Bounds on the lowest ²Σ⁺ and ⁴Σ⁺ levels of BeLiHe⁶⁺ (line with spacings R and 2R, R = 0.8 bohr)

Three electrons move in the continuum around fixed nuclei: He, Be and Li lie on a line in that order, with spacings R and 2R, where R = 0.8. In atomic units Ĥ = h₁ + h₂ + h₃ + 1/r₁₂ + 1/r₁₃ + 1/r₂₃, with h = −∇²/2 − 2/r_He − 4/r_Be − 3/r_Li. Energies omit the nuclear repulsion, 8/0.8 + 12/1.6 + 6/2.4 = 20. The point group is C∞v, of whose rotations about the z axis only multiples of 45° are used to sort the states. In each of the sectors ²Σ⁺ (totally symmetric) and ⁴Σ⁺, the levels are E₀ ≤ E₁ ≤ …, with each multiplet counted once. Enclose E₀.

Bounds are rounded outwards (lower ones and ρ down, upper ones up). Percentage gaps come from the printed numbers.

The simplest bound unites the centres. With the hydrogen-like g_A = −∇²/2 − 9/r_A, h = (2/9)g_He + (4/9)g_Be + (1/3)g_Li, so dropping the repulsion and filling each g's shells gives at least −91.125 for doublets (1s² 2s) and −60.75 for quartets (1s 2s 2p). The states of h below −2.1 are counted by the eigenvalues above 1 of its Birman–Schwinger kernel. Expanding that in 1950 Sturmians, with a bound on the rest, shows that eigenvalue number 26 is at most 0.975, so there are only 25: 9×σ + 5×π + 2×δ + φ. Gaussian orbitals |i⟩ approximate those, and 4×σ + 2×π more allow for correlation. Bounds on their residuals prove h ≥ Σ eᵢ|i⟩⟨i| − 2.1(1 − P), where P projects on all 33. These are the main ones used below, with their radius about the centre of charge, their mean inverse distance from each kind of centre (which shows where they sit) and their e:

orbital | √⟨r²⟩ | ⟨1/r_He⟩ | ⟨1/r_Be⟩ | ⟨1/r_Li⟩ | e
1σ | 0.588 | 1.34 | 3.96 | 0.61 | −12.428
2σ | 1.26 | 0.51 | 0.72 | 2.81 | −7.949
3σ | 1.23 | 2.31 | 1.44 | 0.63 | −6.900
1π | 1.12 | 0.93 | 1.23 | 0.59 | −5.434
4σ | 1.2 | 0.71 | 1.26 | 1.00 | −5.025
5σ | 1.7 | 0.76 | 0.76 | 0.74 | −3.710
1δ | 1.8 | 0.59 | 0.69 | 0.51 | −3.270
1φ | 2.5 | 0.41 | 0.45 | 0.39 | −2.150

Without repulsion a configuration has its bare energy, the sum of its e. Bazley's projection restores part of the repulsion: by Cauchy–Schwarz, 1/r₁₂ is at least the operator that is (Q r₁₂ Q)⁻¹ on a set Q of orbital pairs and 0 elsewhere. One use of it is to split Ĥ into pairs, as half the sum of hᵢ + hⱼ + 2/rᵢⱼ. Each term is then above −19.086 (³Σ⁺) as a triplet and −20.769 (¹Σ⁺) as a singlet. That gives (3/4)(−19.086 − 20.769) ≥ −29.892 for doublets, which have on average 3/2 pairs of each kind, and (3/2)(−19.086) ≥ −28.629 for quartets, whose three pairs are all triplets. With the three projected repulsions kept together, a state with an electron outside P is only known to lie above the other two electrons' bound plus that electron's −2.1. That is a ceiling on the bounds, at −22.726 − 2.1 = −24.826 for doublets and −19.721 − 2.1 = −21.821 for quartets. With all pairs in Q, the sectors with the lowest bounds are:

sector | lowest configuration | bare | configurations | E₀ ≥
²Σ⁺ | (1σ)² 2σ | −12.428 − 12.428 − 7.949 = −32.805 | 1558 | −29.382
²Π | (1σ)² 1π | −12.428 − 12.428 − 5.434 = −30.290 | 2076 | −26.234
²Δ | (1σ)² 1δ | −12.428 − 12.428 − 3.270 = −28.126 | 1436 | ceiling
²Φ | (1σ)² 1φ | −12.428 − 12.428 − 2.150 = −27.006 | 916 | ceiling
⁴Σ⁺ | 1σ 2σ 3σ | −12.428 − 7.949 − 6.900 = −27.277 | 628 | −25.066
⁴Π | 1σ 2σ 1π | −12.428 − 7.949 − 5.434 = −25.811 | 959 | −23.580
⁴Δ | 1σ 2σ 1δ | −12.428 − 7.949 − 3.270 = −23.647 | 650 | −21.913
⁴Σ⁻ | 1σ (1π)² | −12.428 − 5.434 − 5.434 = −23.296 | 472 | ceiling
⁴Φ | 1σ 2σ 1φ | −12.428 − 7.949 − 2.150 = −22.527 | 409 | ceiling

The next bare energies in ²Σ⁺ are (1σ)² 3σ at −31.756, (1σ)² 4σ at −29.881 and (1σ)² 5σ at −28.566. The next bare energies in ⁴Σ⁺ are 1σ 2σ 4σ at −25.402, 1σ 3σ 4σ at −24.353 and 1σ 2σ 5σ at −24.087. With Q limited to pairs of the lowest orbitals (33 s in all), the ceiling and the first two levels' bounds are:

orbitals | ²Σ⁺ ceiling | E₀ ≥ | E₁ ≥ | ⁴Σ⁺ ceiling | E₀ ≥ | E₁ ≥
2 | −25.136 | −29.937 | −29.740 | −21.858 | −26.659 | −24.784
3 | −25.095 | −29.695 | −28.021 | −21.847 | −25.215 | −24.773
5 | −25.086 | −29.685 | −28.012 | −21.847 | −25.215 | −24.773
8 | −25.028 | −29.611 | −27.767 | −21.838 | −25.184 | −23.449
12 | −25.027 | −29.593 | −27.748 | −21.829 | −25.157 | −23.309
18 | −25.002 | −29.568 | −27.687 | −21.828 | −25.135 | −23.280
25 | −25.000 | −29.563 | −27.684 | −21.826 | −25.131 | −23.277
29 | −24.946 | −29.506 | −27.544 | −21.823 | −25.086 | −23.253
33 | −24.826 | −29.382 | −27.407 | −21.821 | −25.066 | −23.206

For a normalized ψ of K symmetrized correlated Gaussians, λ = ⟨Ĥ⟩ is an upper bound and r = (Ĥ − λ)ψ is the residual. If λ < ρ ≤ E₁, then (Ĥ − E₀)(Ĥ − ρ) ≥ 0, which gives Temple's E₀ ≥ λ − ‖r‖²/(ρ − λ). Even with half its kinetic energy, h is certified to stay above −23. So with T the electrons' kinetic energy and any s > 0, Ĥ + c ≥ (T + s)/2 for c = 69 + s/2. Dividing the product by Ĥ + c discounts the residual's short wavelengths, and gives the weighted bound E₀ ≥ λ − μ(ρ + c)/(ρ − λ) for a certified μ ≥ 2⟨r|(T + s)⁻¹|r⟩. Both norms are rounded up far enough to cover the rounding of λ.

²Σ⁺ has ρ = −27.407, s = 20 and c = 79:

K | λ | ‖r‖² | μ | Temple's bound | weighted bound | seconds
4 | −28.747 | 107 | 0.544 | −108.6 | −49.693 | 0.2
8 | −28.995 | 87.2 | 0.265 | −84.0 | −37.605 | 0.5
16 | −29.105 | 54.7 | 0.0858 | −61.4 | −31.712 | 1.4
32 | −29.145 | 33.5 | 0.0304 | −48.5 | −30.048 | 3.8
64 | −29.158 | 17.5 | 0.00719 | −39.16 | −29.370 | 13
128 | −29.1609 | 9.35 | 0.00178 | −34.50 | −29.2133 | 41
256 | −29.16163 | 4.93 | 0.000339 | −31.98 | −29.17160 | 160

In the last row ρ − λ = 1.75463, so the weighted bound subtracts 0.000339·51.593/1.75463 ≤ 0.00997.

⁴Σ⁺ has ρ = −23.206, s = 20 and c = 79:

K | λ | ‖r‖² | μ | Temple's bound | weighted bound | seconds
4 | −24.382 | 110 | 0.806 | −118.0 | −62.622 | 0.3
8 | −24.760 | 80.0 | 0.351 | −76.3 | −37.363 | 0.6
16 | −24.924 | 58.7 | 0.152 | −59.1 | −29.861 | 1.6
32 | −24.993 | 32.3 | 0.0420 | −43.1 | −26.305 | 3.7
64 | −25.011 | 19.6 | 0.0111 | −35.9 | −25.355 | 12
128 | −25.0167 | 8.64 | 0.00247 | −29.79 | −25.0929 | 41
256 | −25.0177 | 4.44 | 0.000488 | −27.47 | −25.0328 | 170

In the last row ρ − λ = 1.8117, so the weighted bound subtracts 0.000488·55.794/1.8117 ≤ 0.0151.

Here are the lower bounds together. In brackets is each one's gap to the best upper bound, relative to the ionization energy (the ion's ground energy, from a separate trial function, less this level's upper bound: −22.523 + 29.161 = 6.638 for ²Σ⁺) and the mean electron repulsion (2.188 for ⁴Σ⁺).

method | ²Σ⁺ | ⁴Σ⁺
united centres | −91.125 (933%) | −60.75 (1633%)
bare | −32.805 (55%) | −27.277 (103%)
pairs | −29.892 (11%) | −28.629 (165%)
Bazley, 33 orbitals | −29.382 (3.3%) | −25.066 (2.2%)
Temple | −31.98 (42%) | −27.47 (112%)
weighted | −29.17160 (0.15%) | −25.0328 (0.69%)
E₀ ∈ | [−29.17160, −29.16163] | [−25.0328, −25.0177]

⁴Σ⁺ − ²Σ⁺ is in [4.12883, 4.15390], and the first row whose bound on ⁴Σ⁺ proves that order is "bare". Adding 20 for the centres puts ²Σ⁺ above −9.172, at least 8.925 above separated ground-state Be²⁺ + Li²⁺ + He²⁺ (at most −(4 − 5/16)² − 9/2 ≤ −18.097, by a screened 1s² trial function). Adding 20 for the centres puts ⁴Σ⁺ above −5.033, at least 9.467 above separated ground-state Be³⁺ + Li²⁺ + He⁺ (−8 − 9/2 − 2 = −14.5). The lowest doublet is ²Σ⁺, as the same methods give ²Π ≥ −26.234 and at least −24.826 in every other sector. The lowest quartet is ⁴Σ⁺, as the same methods give ⁴Π ≥ −23.580, ⁴Δ ≥ −21.913 and at least −21.821 in every other sector. The last trial functions have these means, which are not bounds (Σ runs over the electrons or their pairs, and equivalent centres are averaged):

state | kinetic energy | r₁₂ | Σ1/rᵢⱼ | Σ1/r_He | Σ1/r_Be | Σ1/r_Li
²Σ⁺ | 18.147 | 1.35 | 3.426 | 3.224 | 7.937 | 4.179
⁴Σ⁺ | 17.124 | 1.69 | 2.188 | 4.105 | 5.978 | 4.069